Closed-form bounds for a benzenoid C₃₄H₂₀ hydrocarbon of eight rings in the Hubbard model

The molecule is C₃₄H₂₀, with the SMILES c1ccc2cc3c(ccc4cc5ccc6c(ccc7ccc8ccccc8c76)c5cc43)cc2c1. Its 34 carbons, numbered in that order, have one π orbital each, and the 41 bonds are 1–2–…–28, 29–30–31, 32–33–34, 1–34, 4–33, 6–31, 7–32, 10–31, 12–29, 15–28, 16–29, 19–28 and 22–27. The Hamiltonian is H = −t Σ hᵢⱼ + U Σ nᵢ↑nᵢ↓, where hᵢⱼ = Σσ (c†ᵢσ cⱼσ + h.c.) hops along a bond. Here t = 1 and U = 2, so energies are in units of t.

We bracket E₀, the lowest energy of this finite lattice model with 34 π electrons, from the bond graph and its spectrum. Working figures are rounded, while bounds come from interval arithmetic.

Bounds are rounded outwards (lower ones down, upper ones up), and working figures to the nearest. Gaps and percentages come from the printed bounds.

The graph is bipartite, with the 17 atoms 1, 3, 5, 7, 9, 11, 13, 15, 17, 19, 21, 23, 25, 27, 29, 31 and 33 on one sublattice and 17 on the other, so by Lieb's theorem the ground state has spin 0. Its adjacency matrix A has no zero eigenvalues, and the eigenvalues are ±x, where y = x² solves y¹⁷ − 41y¹⁶ + 758y¹⁵ − … − 1936 = 0. So x = 2.5737, 2.4637, 2.2750, 2.0687, 1.8476, 1.6173, 1.5343, 1.4142 (twice), 1.2332, 1.1817, 1.0611, 1, 0.7742, 0.6289, 0.4864 and 0.4391. Dropping the repulsion gives E₀ ≥ −2Σx ≥ −48.027.

At half filling the repulsion equals Σ(nᵢ − 1)². Give each atom all of its repulsion and half of each hop. Its d neighbours act as one orbital with hopping √d/2, so that star's lowest energy is 0.5 − √(0.25 + d). With 20 of degree 2 and 14 of degree 3, E₀ ≥ −20×1.0000 − 14×1.3028 = −38.2392.

Langer and Mattis's bound splits H − 17 by spin, into two copies of Tσ + 0.5Σsᵢ(nᵢσ − ½), where Tσ is one spin's hopping and sᵢ = 2nᵢ,−σ − 1 = ±1 is conserved. With s the diagonal matrix of those signs, each is at least −½tr√(A² + 0.25 − 0.5(As + sA)). Changing sign on one sublattice reverses only the last term, so by concavity it can be dropped:
E₀ ≥ 17 − tr√(A² + 0.25) ≈ 17 − 2(2.6218 + 2.5139 + 2.3293 + 2.1283 + 1.9141 + 1.6928 + 1.6137 + 2×1.5000 + 1.3307 + 1.2831 + 1.1730 + 1.1180 + 0.9216 + 0.8034 + 0.6976 + 0.6654) = −34.6134, and the certified bound is E₀ ≥ −34.614.

From above, the free determinant has double occupancy 1/4 on each atom, so E₀ ≤ 17 − 2Σx ≤ −31.026.

The free determinant Φ can also be mixed with Σ(nᵢ↑ − ½)(nᵢ↓ − ½)Φ. Φ's bond orders pᵢⱼ = (sign A)ᵢⱼ run from 0.440 on 6–31 to 0.787 on 8–9. Before rounding, they have Σp⁴ = 5.719 over all pairs and Σp³ = 8.852 over bonds. By Wick's theorem the new state has norm² v = (34 + 2×5.719)/16 = 2.840, and lies (48.027 + 2×8.852)/(4v) = 5.786 above Φ. This two-state mixture has about −31.027 + 2.893 − √(2.893² + 4v), and gives E₀ ≤ −32.575.

With the two-state mixture, −34.614 ≤ E₀ ≤ −32.575, a gap of 6.3% of that state's binding energy from separate atoms. The ground state is also a trial state at any other U′, with energy E₀ + (U′ − 2)D, where D = Σ⟨nᵢ↑nᵢ↓⟩. Langer and Mattis's bound is −44.022 at U′ = 0.5 and −24.751 at U′ = 4.5, so (−24.751 + 32.575)/2.5 ≤ D ≤ (−32.575 + 44.022)/1.5. The mean double occupancy D/34 therefore lies between 0.092 and 0.225.